The lowest S° level of four bosons on a centre of charge 10, by projecting the repulsion

Four identical spinless bosons of unit mass and charge −1 move around a fixed charge Z = 10. In the continuum and in atomic units, H = Σᵢ(pᵢ²/2 − 10/rᵢ) + Σᵢ<ⱼ 1/rᵢⱼ. The sector S° has L = 0 and odd parity, with multiplets at E₁ ≤ E₂ ≤ …. Enclose E₁.

Bounds and ranges are rounded outwards (lower ends down, upper ends up), with the blocks' levels rounded down. The shares kept and each step's gap come from the printed numbers.

Without repulsion the orbitals lie at −50/n², and S° begins with 1s2p3p4p and 1s2p3d4d at −71.181. So E₁ ≥ −71.181. As Z → ∞ the lowest level becomes 93.3% 1s2p3p4p and 6.7% 1s2p3d4d. The hydrogenic Slater integrals of 1s2p3p4p, in units of Z, are F⁰ = 59/243, G¹ = 112/2187 for 1s2p; F⁰ = 1783/16384, G¹ = 891/65536 for 1s3p; F⁰ = 120149/1953125, G¹ = 270144/48828125 for 1s4p; F⁰ = 36697/390625, F² = 2022/78125, G⁰ = 96768/9765625, G² = 110592/9765625 for 2p3p; F⁰ = 1457/26244, F² = 65/6561, G⁰ = 560/177147, G² = 2128/531441 for 2p4p; F⁰ = 0.04749, F² = 0.01645, G⁰ = 0.004428, G² = 0.005304 for 3p4p.

For a projector P on pair functions, Cauchy–Schwarz gives 1/r₁₂ ≥ P(P r₁₂ P)⁻¹P (Bazley). With a single function this replaces ⟨1/r₁₂⟩ by 1/⟨r₁₂⟩. At Z = 10 the six pairs of 1s2p3p4p S° are:
pair | number | ⟨1/r₁₂⟩ | ⟨r₁₂⟩ | share kept
1s2p P° | 1 | F⁰ + G¹/3 = 2.599 | 0.5108 | 75%
1s3p P° | 1 | F⁰ + G¹/3 = 1.134 | 1.258 | 70%
1s4p P° | 1 | F⁰ + G¹/3 = 0.6336 | 2.305 | 68%
2p3p Pᵉ | 1 | F⁰ − F²/5 − G⁰ + G²/5 = 0.8112 | 1.379 | 89%
2p4p Pᵉ | 1 | F⁰ − F²/5 − G⁰ + G²/5 = 0.5118 | 2.370 | 82%
3p4p Pᵉ | 1 | F⁰ − F²/5 − G⁰ + G²/5 = 0.4083 | 2.683 | 91%
Summed over pairs, that keeps 4.71 of a repulsion of 6.10. With 1s2p3d4d mixed in, the first-order repulsion is 0.60801Z = 6.08.

Let P cover all pairs from 1s, 2p–4p, 3d–4d, so that a boson outside this set feels no repulsion. Lower all omitted orbitals of each l to the first of them, written for instance ≥4f (Fox). This comparison Hamiltonian splits into blocks. The inner block, with all four in the set, has 26 states, starting at −66.169. The others have infinitely degenerate levels. Here are the lowest few, one for each symmetry of the core, which is named by its largest component:
1s2p P° + ≥4f, ≥4f: −60.425 − 50/16 − 50/16 ≥ −66.675
1s2p3p Pᵉ + ≥5p: −64.360 − 50/25 ≥ −66.360
1s2p3d D° + ≥5d: −64.180 − 50/25 ≥ −66.180
1s3d4d Fᵉ + ≥4f: −56.768 − 50/16 ≥ −59.893
The first undercuts −66.169, so E₁ ≥ −66.675.

Next we add hydrogenic shells or compact orbitals r^(l+j) exp(−8r), j = 0, 1, …, whose one-boson levels are also replaced by lower bounds. Compact (1,1) means one s and one p in all. At each step E₁ lies above the lesser of the two block columns, and below full CI in the same orbitals, all verified in interval arithmetic. Gaps are relative to 5.590, the best CI energy's rise above −71.181, and times leave out the integrals and the other moves.
step | added | states | inner block's lowest level | lowest other block | CI | gap | seconds | other moves tried, and their gaps
1 | 1s, 2p–4p, 3d–4d | 26 | −66.169 | P° + ≥4f, ≥4f at −66.675 | −65.113 | 28% | 0.07 | –
2 | 5p, 5d, 4f | 194 | −66.155 | Pᵉ + ≥6p at −65.722 | −65.459 | 12% | 0.1 | compact (1,1): 22%
3 | compact (1,1) | 330 | −65.875 | Pᵉ + ≥6p at −65.458 | −65.531 | 6.2% | 0.1 | 6p, 6d: 12%
4 | compact (2,2,1) | 822 | −65.718 | Pᵉ + ≥6p at −65.323 | −65.567 | 2.7% | 0.2 | 6p, 6d: 5.7%
5 | compact (3,3,2,1) | 2293 | −65.673 | Pᵉ + ≥6p at −65.287 | −65.579 | 1.7% | 0.2 | 6p, 6d: 2.4%; 5f: 2.7%
6 | compact (5,4,3,2) | 5472 | −65.648 | Pᵉ + ≥6p at −65.268 | −65.586 | 1.1% | 0.4 | 6p, 6d: 1.5%; 5f: 1.7%
7 | compact (7,6,5,4,3) | 29435 | −65.627 | Pᵉ + ≥6p at −65.251 | −65.590 | 0.66% | 2.8 | 6p, 6d: 1.0%; 5f: 1.1%
8 | 6p, 6d | 38861 | −65.626 | Pᵉ + ≥7p at −64.883 | −65.591 | 0.63% | 22 | 5f: 0.66%
Step 2 moves the limiting block's ≥4f to ≥5f for two bosons, worth 50(1/16 − 1/25 + 1/16 − 1/25) = 2.25, and the bound, now set by the inner block, gains 0.520. Thus −65.626 ≤ E₁ ≤ −65.591, from step 8.

These diagnostics are uncertified, and use unrounded values. The last CI state's repulsion of 5.10 comes mainly from the pair symmetries below. The fourth column is the share that the projection misses in each step's own CI state. The last is how far the lowest inner level, whichever state that then is, falls if this symmetry's repulsion is dropped.
symmetry | pairs | repulsion | missed at steps 1–8 | fall
P° | 2.87 | 3.60 | 20%, 16%, 5.0%, 2.7%, 1.8%, 1.4%, 0.89%, 0.89% | 3.90
Pᵉ | 2.87 | 1.32 | 9.1%, 2.3%, 1.6%, 0.50%, 0.21%, 0.097%, 0.026%, 0.025% | 1.47
D | 0.13 | 0.0929 | 14%, 4.9%, 4.7%, 1.1%, 0.26%, 0.16%, 0.052%, 0.051% | 1.30
D° | 0.13 | 0.0813 | 9.7%, 3.0%, 2.9%, 1.9%, 0.84%, 0.41%, 0.076%, 0.076% | 1.07
In all 0.032 is missed, 99% of it in P° pairs, against a last gap of 0.035. Traces aside, the CI state (in brackets, the inner block's) has 1.000 (1.000) s, 2.865 (2.876) p and 0.135 (0.124) d bosons, and in unscreened orbitals it includes 72% (73%) 1s2p3p4p, 17% (16%) 1s2p3p5p, 5.1% (4.7%) 1s2p3d4d and 2.7% (2.7%) 1s2p4p5p.

Only a core of unnatural parity couples with a free boson to S°. The S° continuum starts at the lowest Pᵉ level of three bosons, which a separate calculation puts in [−63.831, −63.830]. So E₁ is bound by 1.760 to 1.796. With the inner block's next level in place of its lowest, the lower bound on E₂ first clears −65.591 at step 4, with −65.534, and reaches −65.422 at step 7, which proves E₂ − E₁ ≥ 0.169.

Beyond first order, Δ = E₁ + (205/288)Z² − 0.60801Z lies in [−0.526, −0.490]. Projection and CI at other charges give:
Z = 6 (1s, 2p–6p, 3d–6d, 4f–5f, 5g + 25 compact): E₁ in [−22.481, −22.467], Δ in [−0.505, −0.490]
Z = 18 (1s, 2p–6p, 3d–6d + 25 compact): E₁ in [−220.251, −220.172], Δ in [−0.571, −0.491]